Band bottom of a simple cubic array of quantum dots with space group Pm3̄m

A particle in the infinite continuum has H = −∇²/(4π²) + V. The cell is spanned by perpendicular vectors of length 1. With centres in fractional coordinates, V = −0.6 in a cube of side 0.74 (parallel to the axes) centred at (0, 0, 0); and V = 0 elsewhere. Bound its least energy E₀.

Bounds are rounded outwards (lower ones down, upper ones up), and each term in a sum's upper bound is rounded up. Percentage widths come from the printed numbers.

The cubes fill f = 0.74³ ≈ 0.405224 of the cell. So ⟨V⟩ ≈ −0.243134, its variance is σ² ≈ 0.08677, and −0.6 ≤ E₀ ≤ −0.2431. Wave vectors are listed in the reciprocal basis, so exp(2πi G·r) is periodic for integers G = (h, j, l), and |G|² = h² + j² + l². The ground state is periodic, and every wave but the constant has kinetic energy t = |G|² ≥ 1. Temple's bound is ⟨V⟩ − σ²/(1 − 0.6 − ⟨V⟩) ≥ −0.379. Capping all those t at 1 lowers H to 1 + V minus the projector on the constant. So E is a lower bound if 1 + V − E is positive, with harmonic mean at least 1. At E = −0.3322 that mean is 1/(0.405224/0.7322 + 0.594776/1.3322) ≈ 1.00011.

The Fourier coefficients are V(G) = V f F S, where F is the product of sin x/x at x = π × side × each Cartesian component of G, and S is the mean of exp(−2πi G·r) over the centres. Let w sum |V(G)|² over a set of equivalent G, so that by Parseval the w total σ². Off the constant, H ≥ t − 0.6, so by the Schur complement any E below 0.4 with Σ w/(t − 0.6 − E) ≤ ⟨V⟩ − E is a lower bound. Try E = −0.3051, with F and w calculated from unrounded values:

G | count | t | F | S | w | w/(t − 0.2949) ≤
(1, 0, 0) | 6 | 1 | 0.314 | 1 | 0.03487 | 0.04946
(1, 1, 0) | 12 | 2 | 0.098 | 1 | 0.006858 | 0.00403
(1, 1, 1) | 8 | 3 | 0.031 | 1 | 0.000450 | 0.00017
(2, 0, 0) | 6 | 4 | −0.215 | 1 | 0.01634 | 0.00442
(2, 1, 0) | 24 | 5 | −0.067 | 1 | 0.006427 | 0.00137
(2, 1, 1) | 24 | 6 | −0.021 | 1 | 0.000632 | 0.00012
(2, 2, 0) | 12 | 8 | 0.046 | 1 | 0.00151 | 0.00020
(3, 0, 0) | 6 | 9 | 0.091 | 1 | 0.00296 | 0.00035
(2, 2, 1) | 24 | 9 | 0.014 | 1 | 0.000296 | 0.00004

The remaining 0.01643, or 19% of σ², has t ≥ 10 and adds at most 0.00170. The total, 0.06186, is under ⟨V⟩ − E ≥ 0.06196, so E₀ ≥ −0.3051, which beats −0.3322.

Now keep all waves below t = Λ, and write [g] for a function's matrix in them. Schur's bound subtracts ([V²] − [V]²)/(Λ − 0.6 − E) from [V]. Capping the kinetic energy at Λ replaces [V] by [1/(Λ + V − E)]⁻¹ − Λ + E, since a positive g is at least [1/g]⁻¹. Either way, E is a lower bound if t plus that matrix has no eigenvalue below E.

waves | Λ | Ritz (upper) | Schur | capped | width/(⟨V⟩ − E₀) | time
1 | 1 | −0.243 | −0.358 | −0.333 | 188% | 3 ms
19 | 3 | −0.284 | −0.300 | −0.299 | 31% | 4 ms
57 | 6 | −0.2901 | −0.2936 | −0.2935 | 7.1% | 7 ms
147 | 11 | −0.2907 | −0.2922 | −0.2921 | 2.9% | 25 ms
389 | 21 | −0.29083 | −0.29149 | −0.29148 | 1.4% | 0.2 s
1021 | 40 | −0.29101 | −0.29123 | −0.29122 | 0.44% | 2.1 s

So −0.29122 ≤ E₀ ≤ −0.29101. The table's percentages take ⟨V⟩ − E₀ as 0.047876. From 147 waves on, the width falls about as Λ^−1.5. The Ritz state has kinetic energy 0.049, and 57% of its weight in the cubes, which fill 41%.

Second-order perturbation theory has Σw/t ≈ 0.03487 + 0.00343 + 0.00015 + 0.00409 + 0.00129 + 0.00011 + 0.00019 + 0.00033 + 0.00003, plus at most 0.00165. Its energy, in [−0.2893, −0.2876], is provably too high.

At other strengths:

V scaled by | ⟨V⟩ | capped, one wave | E₀ from 389 waves
−1 | 0.2431 | 0.1700 | [0.20256, 0.20322]
0.25 | −0.0608 | −0.0664 | [−0.06368, −0.06363]
1 | −0.2431 | −0.3322 | [−0.29148, −0.29083]
4 | −0.9725 | −1.9094 | [−1.6506, −1.6447]